Lattice gas on the 1/5-depleted square lattice, with a hard core, V₂ and V₂′

The infinite 1/5-depleted square lattice consists of the integer points (x, y) with x + 2y not divisible by 5, with metric R² = x² + y². Each site has an occupation n = 0 or 1, and H = Σ V nᵢnⱼ, counting each pair once, with couplings labelled by symmetry class. No two particles may form a pair of class 1 or 1′.

class | R² | example | pairs per site
1 | 1 | (1,0) to (2,0) | 1
1′ | 1 | (0,1) to (1,1) | 1/2
2 | 2 | (1,0) to (0,1), ends share no class-1 neighbours | 1
2′ | 2 | (1,0) to (2,1), ends share 2 class-1 neighbours | 1/2

Bound the least energy per site E₀ at each density θ from 0 to close packing, for (V₂, V₂′) = (5, 1), (−2, 1), (5, −1) and (1, −1).

With spatial averages θ = ⟨n⟩ and P = ⟨nᵢnⱼ⟩, the energy per site is E = V₂P₂ + (1/2)V₂′P₂′. An inequality that holds in every state of a small cluster can be averaged over all the cluster's symmetry images. That makes it a linear constraint on these moments in any configuration, periodic or not. Below, a, b, c, … are the values on a cluster's sites, in order, and brackets give the classes of their pairs. Coexisting domains of two structures attain the chord between their points (θ, E). Kanamori's method proves a chord to be E₀ by writing E minus the chord as a sum of nonnegative terms.

For (5, 1), E = 5P₂ + (1/2)P₂′. A search of periodic cells suggests these structures, with moments (θ, P₂, P₂′):
I: the empty lattice; (0, 0, 0); E = 0
II: particles only where 2x − y ≡ 2 mod 5 (4-site cell); (1/4, 0, 0); E = 0
III: particles only where 2x − y ≡ 1, 4, 8, 12 mod 15 (12-site cell); (1/3, 0, 1/6); E = 1/12
IV: particles only where x + y ≡ 0 mod 2 (8-site cell); (1/2, 1/2, 1/2); E = 11/4

Chord I–II is exact, as E = 5P₂ + (1/2)P₂′ ≥ 0.
On the square a (1,0), b (2,0), c (1,1), d (2,1) [ab, ac, bd, cd excluded; ad, bc in class 2′], the integer N = a+b+c+d has ⟨N⟩ = 4θ and ⟨N²⟩ = 4θ + 4P₂′, so (N−1)(N−2) ≥ 0 gives L₁ = 1 − 4θ + 2P₂′ ≥ 0.
Chord II–III is exact, as E − (θ − 1/4) = (1/4)L₁ + 5P₂ ≥ 0.
On the right triangle a (1,0), b (0,1), c (1,1) [ac, bc excluded; ab in 2], (a+b+c−1)(a+b+c−2) ≥ 0 gives L₂ = 1 − 3θ + P₂ ≥ 0.
Chord III–IV is exact, as E − (16θ − 21/4) = (1/4)L₁ + 5L₂ ≥ 0.
On (1,0), (2,1) [in class 2′], L₃ = ⟨b(1−a)⟩ = θ − P₂′ ≥ 0.
Also 1/2 − θ = (1/2)L₁ + L₃, so IV is close-packed.

So at chemical potential μ the ground state has θ = 1/4 for 0 < μ < 1 and θ = 1/3 for 1 < μ < 16. A linear program at fixed θ also bounds E₀, starting from the range that the one-site moment leaves each term alone (Fréchet's inequalities). The table gives its bound at the θ of II, III and IV as larger clusters are admitted, and the worst gap there, relative to |E| = 11/4 of IV.

θ | 1/4 | 1/3 | 1/2 | gap
each term alone (Fréchet) | 0 | 0 | 0 | 100%
plus L on ≤ 3 sites | 0 | 0 | 5/2 | 9.1%
plus L on ≤ 4 sites | 0 | 1/12 | 11/4 | 0

For (−2, 1), E = −2P₂ + (1/2)P₂′. The candidates are:
I: θ = 0, E = 0
V: particles only at (0,−1), (−1,0), (1,0), (0,1), with periods (4,−2), (2,4) (16-site cell); (1/4, 1/4, 0); E = −1/2
IV: θ = 1/2, E = −3/4

On (1,0), (0,1) [in class 2], L₄ = ⟨a(1−b)⟩ = θ − P₂ ≥ 0.
Chord I–V is exact, as E + 2θ = 2L₄ + (1/2)P₂′ ≥ 0.
Chord V–IV is exact, as E − (−θ − 1/4) = (1/4)L₁ + 2L₄ ≥ 0.
So θ = 1/4 for −2 < μ < −1. At θ = 1/2 the linear program's bound, with Fréchet's inequalities always kept, drops from −3/4 to −1 without L₁. No other single L matters there.

For (5, −1), E = 5P₂ − (1/2)P₂′. The candidates are:
I: θ = 0, E = 0
VI: particles only where 3x + y ≡ 2, 8 mod 10 (8-site cell); (1/4, 0, 1/4); E = −1/8
III: θ = 1/3, E = −1/12
VII: particles only at (1,−1), (−1,0), (3,0), (0,1), (2,2), (0,3), with periods (4,−2), (2,4) (16-site cell); (3/8, 1/8, 3/8); E = 7/16
IV: θ = 1/2, E = 9/4

Chord I–VI is exact, as E + (1/2)θ = (1/2)L₃ + 5P₂ ≥ 0.
On a (0,−1), b (1,−1), c (−1,0), d (1,0), e (2,0), f (0,1), g (1,1), add these lines, whose means follow the arrows:
  c + g − (a + b + d + f) → −2θ
  2be + ad + df → 4P₂
  −2eg → −2P₂′
  af − cd → 0, in a further class 3′, with R² = 4
  bf − cg → 0, in a further class 4, with R² = 5
  ag − bc → 0, in a further class 4′, with R² = 5
Over 44 allowed states the least sum is −1, so L₅ = 1 − 2θ + 4P₂ − 2P₂′ ≥ 0.
Chord VI–III is exact, as E − ((1/2)θ − 1/4) = (1/4)L₅ + 4P₂ ≥ 0.
Chord III–VII is exact, as E − ((25/2)θ − 17/4) = 4L₂ + (1/4)L₅ ≥ 0.
Chord VII–IV is exact, as E − ((29/2)θ − 5) = 5L₂ + (1/2)L₃ ≥ 0.
So θ = 1/4 for −1/2 < μ < 1/2, θ = 1/3 for 1/2 < μ < 25/2 and θ = 3/8 for 25/2 < μ < 29/2. At θ = 1/2 the linear program's bound drops from 9/4 to 1 without L₂. No other single L matters there.

For (1, −1), E = P₂ − (1/2)P₂′. The candidates are:
I: θ = 0, E = 0
VI: θ = 1/4, E = −1/8
VII: θ = 3/8, E = −1/16
IV: θ = 1/2, E = 1/4

Chord I–VI is exact, as E + (1/2)θ = (1/2)L₃ + P₂ ≥ 0.
Chord VI–VII is exact, as E − ((1/2)θ − 1/4) = (1/4)L₅ ≥ 0.
Chord VII–IV is exact, as E − ((5/2)θ − 1) = L₂ + (1/2)L₃ ≥ 0.
So θ = 1/4 for −1/2 < μ < 1/2 and θ = 3/8 for 1/2 < μ < 5/2. At θ = 1/2 the linear program's bound drops from 1/4 to 0 without L₂. No other single L matters there.

The searches whose results were kept took 0.09 s, with candidate clusters and inequalities already listed.